The best order of 6 unequal ions in a linear harmonic trap

6 classical particles move on the x axis: 3 of kind A (charge q = 2, trap energy x²), 2 of kind B (charge q = 6, trap energy 3x²) and 1 of kind C (charge q = 9, trap energy 4.5x²). A pair at distance r adds qq′/r. Find the order in the ground state, and enclose its energy E₀.

Bounds, including the cost of other orders, are rounded outwards (lower ones down, upper ones up) after allowing for numerical error, which can move even a round value, and the closest rival's energy is rounded down and its slack up. Percentages come from the printed bounds.

Clusters first. Write each trap energy as kx²/2. The k total 27, so Lagrange's identity bounds the trap energy below by Σ_pairs kk′r²/54, and each pair can be minimized alone.
pair | number | energy | best r | minimum
AA | 3 | (2/27)r² + 4/r | 3 | 2.0000
AB | 6 | (2/9)r² + 12/r | 3 | 6.0000
AC | 3 | (1/3)r² + 18/r | 3 | 9.0000
BB | 1 | (2/3)r² + 36/r | 3 | 18.0000
BC | 2 | r² + 54/r | 3 | 27.0000
So E₀ ≥ 140.99. The sum of a triple's three such pair energies has the minimum (certified as below) AAA 6.694 (×1), ABA 15.007 (×6), ACA 21.094 (×3), ABB 32.495 (×3), ACB 44.829 (×6), BCB 79.375 (×1). Each pair lies in 4 triples, and dividing the total by 4 gives E₀ ≥ 151.46. The 15 clusters of 4, divided by 6, give 160.89. The 6 clusters of 5, divided by 4, give 168.56.

In a fixed order each pair energy is convex in x′ − x, so it lies above its tangent at trial positions, a constant force qq′/r². The particles then decouple. With G the net force on one from the others, minimizing kx²/2 − Gx gives E ≥ E_trial − Σ (kx − G)²/(2k) for that whole order. Take AABCBA at −3.86, −2.85, −1.57, 0.27, 2.17, 3.69. For each later particle, a row gives the distance, the pair energy and the force on that particle.
A₁ | 1.01, 3.9604, 3.921 | 2.29, 5.24017, 2.288 | 4.13, 4.35835, 1.055 | 6.03, 1.99005, 0.33 | 7.55, 0.5298, 0.07
A₂ | 1.28, 9.375, 7.324 | 3.12, 5.76923, 1.849 | 5.02, 2.39044, 0.476 | 6.54, 0.61162, 0.094
B₃ | 1.84, 29.34783, 15.95 | 3.74, 9.62567, 2.574 | 5.26, 2.28137, 0.434
C₄ | 1.9, 28.42105, 14.958 | 3.42, 5.26316, 1.539
B₅ | 1.52, 7.89474, 5.194
particle | G | kx | slack
A₁ | −7.664 | −7.72 | 0.00078
A₂ | −5.822 | −5.7 | 0.0037
B₃ | −9.346 | −9.42 | 0.00046
C₄ | 2.357 | 2.43 | 0.00030
B₅ | 13.144 | 13.02 | 0.0013
A₆ | 7.331 | 7.38 | 0.00060
The rows' pair energies sum to 16.07877 + 18.14629 + 41.25487 + 33.68421 + 7.89474, and the trap adds 58.48765. The minimum for AABCBA is therefore in [175.5393, 175.5466].

trial for AABCBA | lower | upper | gap/E₀
equal spacing 1.5 from −4.15, matched to the equilibrium | 144 | 182 | 22%
equilibrium rounded to 0.1 | 175.32 | 175.61 | 0.17%
equilibrium rounded to 0.01 | 175.5393 | 175.5466 | 0.0042%
equilibrium rounded to 0.001 | 175.545867 | 175.545901 | 1.9×10⁻⁵%
Measured from the final upper bound, the cluster bounds leave 20%, 14%, 8.3% and 4.0%.

The closest rival, AACBBA, taken at −3.79, −2.77, −1.24, 0.58, 2.22, 3.72, has the unbalanced forces −0.064, 0.049, 0.073, −0.082, 0.056, 0.008, so it can't go below its energy less its slack, 175.891 − 0.003 = 175.888. Certifying all 30 orders (up to reflection) at their equilibria, in interval arithmetic, took 0.03 s. The table has the lowest 14 and the highest two.
rank | order | spacings | E, at least
1 | AABCBA | 1.00, 1.29, 1.84, 1.90, 1.51 | 175.545894
2 | AACBBA | 1.03, 1.53, 1.82, 1.64, 1.50 | 175.891
3 | ABACBA | 1.49, 1.19, 1.35, 1.89, 1.51 | 176.310
4 | AABBCA | 1.00, 1.27, 1.58, 1.84, 1.78 | 176.63
5 | AABCAB | 1.00, 1.28, 1.83, 1.40, 1.27 | 177.16
6 | AAACBB | 0.98, 0.86, 1.40, 1.82, 1.74 | 177.29
7 | ABBACA | 1.49, 1.62, 1.13, 1.35, 1.77 | 177.54
8 | ABABCA | 1.48, 1.16, 1.13, 1.82, 1.78 | 177.58
9 | AAABCB | 0.97, 0.84, 1.17, 1.80, 2.01 | 177.62
10 | AACBAB | 1.02, 1.53, 1.80, 1.16, 1.24 | 177.69
11 | AABACB | 0.99, 1.26, 1.14, 1.33, 2.00 | 177.82
12 | ABACAB | 1.49, 1.19, 1.35, 1.39, 1.27 | 177.94
13 | AACABB | 1.02, 1.52, 1.33, 1.14, 1.71 | 177.97
14 | ABCAAB | 1.51, 1.89, 1.31, 0.77, 1.21 | 178.37
29 | BAAABC | 1.17, 0.72, 0.70, 1.06, 1.85 | 183.59
30 | BBAAAC | 1.69, 1.06, 0.69, 0.71, 1.32 | 183.83
The first equilibrium's energy is at most 175.545895. So 175.545894 ≤ E₀ ≤ 175.545895, and the ground state is AABCBA. Any inequivalent order costs at least 0.34 more, about 0.19% of E₀.